The order of the low levels of Be₂Li⁹⁺ (equilateral triangle, R = 0.5 bohr)

Two electrons move in the continuum around fixed nuclei: Be(1), Be(2) and Li form an equilateral triangle of side R, where R = 0.5. In atomic units Ĥ = h₁ + h₂ + 1/r₁₂, with h = −∇²/2 − 4/r_Be(1) − 4/r_Be(2) − 3/r_Li. Energies omit the nuclear repulsion, 2·12/0.5 + 16/0.5 = 80. The point group is C2v, with Be(1) at (0, 0.25, −0.12), Be(2) at (0, −0.25, −0.12) and Li at (0, 0, 0.31). Levels are numbered 1¹A₁, 2¹A₁, … in each sector. How much of their order can be proved?

Bounds are rounded outwards (lower ones down, upper ones up). Gaps come from the printed numbers.

The states of h below −2.78 are counted by the eigenvalues above 1 of its Birman–Schwinger kernel. Expanding that in 1950 Sturmians, with a bound on the rest, shows that eigenvalue number 31 is at most 0.955, so there are only 30: 13×a₁ + 7×b₂ + 7×b₁ + 3×a₂. Gaussian orbitals |i⟩ approximate those, and 4×a₁ + 2×b₂ + a₂ + 2×b₁ more allow for correlation. Bounds on their residuals prove h ≥ Σ eᵢ|i⟩⟨i| − 2.78(1 − P), where P projects on all 39. These are the main ones used below, with their radius about the centre of charge, their mean inverse distance from each kind of centre (which shows where they sit) and their e:

orbital | √⟨r²⟩ | ⟨1/r_Be(1)⟩ | ⟨1/r_Li⟩ | e
1a₁ | 0.370 | 3.32 | 2.67 | −24.598
1b₂ | 0.506 | 3.15 | 1.84 | −15.969
2a₁ | 0.553 | 2.07 | 3.25 | −14.393
1b₁ | 0.670 | 1.75 | 1.68 | −11.394
3a₁ | 0.95 | 1.41 | 1.29 | −9.231
4a₁ | 0.96 | 1.38 | 1.35 | −7.250
2b₂ | 1.0 | 1.34 | 1.33 | −7.227
3b₂ | 1.2 | 1.18 | 0.97 | −6.535
1a₂ | 1.1 | 1.18 | 1.08 | −6.530
2b₁ | 1.1 | 1.10 | 1.17 | −6.428
5a₁ | 1.1 | 1.13 | 1.14 | −6.421
6a₁ | 1.3 | 0.99 | 1.21 | −6.265

Without repulsion a configuration has its bare energy, the sum of its e. A state with an electron outside P is only known to lie above −24.598 − 2.78 = −27.378, a ceiling on every bound from these orbitals. Bazley's projection restores part of the repulsion: by Cauchy–Schwarz, 1/r₁₂ is at least the operator that is (Q r₁₂ Q)⁻¹ on a set Q of configurations and 0 elsewhere, so that replacement lowers every level. Here Q holds all 1521 products, and the true Ĥ in the same space gives upper bounds (30 s). Each gap is relative to the level's distance below the one-electron ion at −24.591.

level | leading configuration (uncertified) | its bare energy | lower | upper | gap
1¹A₁ | (1a₁)² over 99% | −24.598 − 24.598 = −49.196 | −46.713 | −46.550 | 0.74%
1³B₂ | 1a₁ 1b₂ over 99% | −24.598 − 15.969 = −40.567 | −38.900 | −38.857 | 0.30%
1¹B₂ | 1a₁ 1b₂ 99% | −24.598 − 15.969 = −40.567 | −38.054 | −37.822 | 1.8%
1³A₁ | 1a₁ 2a₁ over 99% | −24.598 − 14.393 = −38.991 | −37.375 | −37.334 | 0.32%
2¹A₁ | 1a₁ 2a₁ 99% | −24.598 − 14.393 = −38.991 | −36.818 | −36.654 | 1.4%
1³B₁ | 1a₁ 1b₁ over 99% | −24.598 − 11.394 = −35.992 | −34.502 | −34.468 | 0.34%
1¹B₁ | 1a₁ 1b₁ 98% | −24.598 − 11.394 = −35.992 | −34.221 | −34.119 | 1.1%
2³A₁ | 1a₁ 3a₁ over 99% | −24.598 − 9.231 = −33.829 | −32.665 | −32.643 | 0.27%
3¹A₁ | 1a₁ 3a₁ 98% | −24.598 − 9.231 = −33.829 | −32.495 | −32.420 | 0.96%
2³B₂ | 1a₁ 2b₂ 97% | −24.598 − 7.227 = −31.825 | −30.724 | −30.678 | 0.76%
4¹A₁ | 1a₁ 4a₁ 88% | −24.598 − 7.250 = −31.848 | −30.706 | −30.646 | 0.99%
3³A₁ | 1a₁ 4a₁ 98% | −24.598 − 7.250 = −31.848 | −30.687 | −30.631 | 0.93%
2¹B₂ | 1a₁ 2b₂ 96% | −24.598 − 7.227 = −31.825 | −30.686 | −30.618 | 1.1%
3³B₂ | 1a₁ 3b₂ 97% | −24.598 − 6.535 = −31.133 | −30.161 | −30.123 | 0.69%
3¹B₂ | 1a₁ 3b₂ 97% | −24.598 − 6.535 = −31.133 | −30.109 | −30.045 | 1.2%
1³A₂ | 1a₁ 1a₂ 98% | −24.598 − 6.530 = −31.128 | −30.080 | −30.034 | 0.85%
1¹A₂ | 1a₁ 1a₂ 98% | −24.598 − 6.530 = −31.128 | −30.064 | −30.007 | 1.1%
5¹A₁ | 1a₁ 5a₁ 84% | −24.598 − 6.421 = −31.019 | −30.028 | −29.948 | 1.5%
2³B₁ | 1a₁ 2b₁ 98% | −24.598 − 6.428 = −31.026 | −30.000 | −29.957 | 0.80%
4³A₁ | 1a₁ 5a₁ 59% | −24.598 − 6.421 = −31.019 | −29.992 | −29.946 | 0.86%
2¹B₁ | 1a₁ 2b₁ 98% | −24.598 − 6.428 = −31.026 | −29.986 | −29.933 | 0.99%
5³A₁ | 1a₁ 6a₁ 59% | −24.598 − 6.265 = −30.863 | −29.964 | −29.928 | 0.67%

The same calculation puts every other level at −29.899 or above, so exactly 11·1 + 11·3 = 44 states lie lower, counting each level's spin and spatial degeneracy. The proved order is 1¹A₁ < 1³B₂ < 1¹B₂ < 1³A₁ < 2¹A₁ < 1³B₁ < 1¹B₁ < 2³A₁ < 3¹A₁ < {2³B₂, 4¹A₁, 3³A₁, 2¹B₂} < 3³B₂ < {3¹B₂, 1³A₂, 1¹A₂, 5¹A₁, 2³B₁, 4³A₁, 2¹B₁, 5³A₁}, with chains of overlapping enclosures in braces. Within braces, 3¹B₂ and 1³A₂ lie below 5¹A₁, 2³B₁, 4³A₁, 2¹B₁ and 5³A₁; 1¹A₂ lies below 2³B₁, 4³A₁, 2¹B₁ and 5³A₁.

Separate Temple–Lehmann bounds with correlated Gaussians narrow 1¹A₁ to [−46.5566535, −46.5566269], 1³B₂ to [−38.8597019, −38.8596201], 1¹B₂ to [−37.8364381, −37.8363410] and 2¹A₁ to [−36.66555, −36.66474].

Where one configuration makes up at least half of both a triplet and a singlet of the same symmetry, the best of these enclosures test Hund's rule. The means are those of the pure configuration in each spin:

configuration | levels | ⟨r₁₂⟩ | ⟨1/r₁₂⟩ | singlet − triplet | lower level
1a₁ 1b₂ | 1³B₂, 1¹B₂ | 0.667, 0.473 | 1.72, 2.85 | [1.0231820, 1.0233609] | triplet
1a₁ 2a₁ | 1³A₁, 2¹A₁ | 0.691, 0.546 | 1.67, 2.43 | [0.66845, 0.71026] | triplet
1a₁ 1b₁ | 1³B₁, 1¹B₁ | 0.753, 0.662 | 1.55, 1.95 | [0.247, 0.383] | triplet
1a₁ 3a₁ | 2³A₁, 3¹A₁ | 0.961, 0.939 | 1.21, 1.47 | [0.148, 0.245] | triplet
1a₁ 2b₂ | 2³B₂, 2¹B₂ | 1.01, 1.01 | 1.18, 1.30 | [−0.008, 0.106] | undecided
1a₁ 4a₁ | 3³A₁, 4¹A₁ | 0.955, 0.946 | 1.25, 1.36 | [−0.075, 0.041] | undecided
1a₁ 3b₂ | 3³B₂, 3¹B₂ | 1.18, 1.17 | 1.02, 1.12 | [0.014, 0.116] | triplet
1a₁ 1a₂ | 1³A₂, 1¹A₂ | 1.05, 1.04 | 1.12, 1.18 | [−0.030, 0.073] | undecided
1a₁ 2b₁ | 2³B₁, 2¹B₁ | 1.07, 1.07 | 1.10, 1.14 | [−0.029, 0.067] | undecided
1a₁ 5a₁ | 4³A₁, 5¹A₁ | 1.06, 1.06 | 1.11, 1.15 | [−0.082, 0.044] | undecided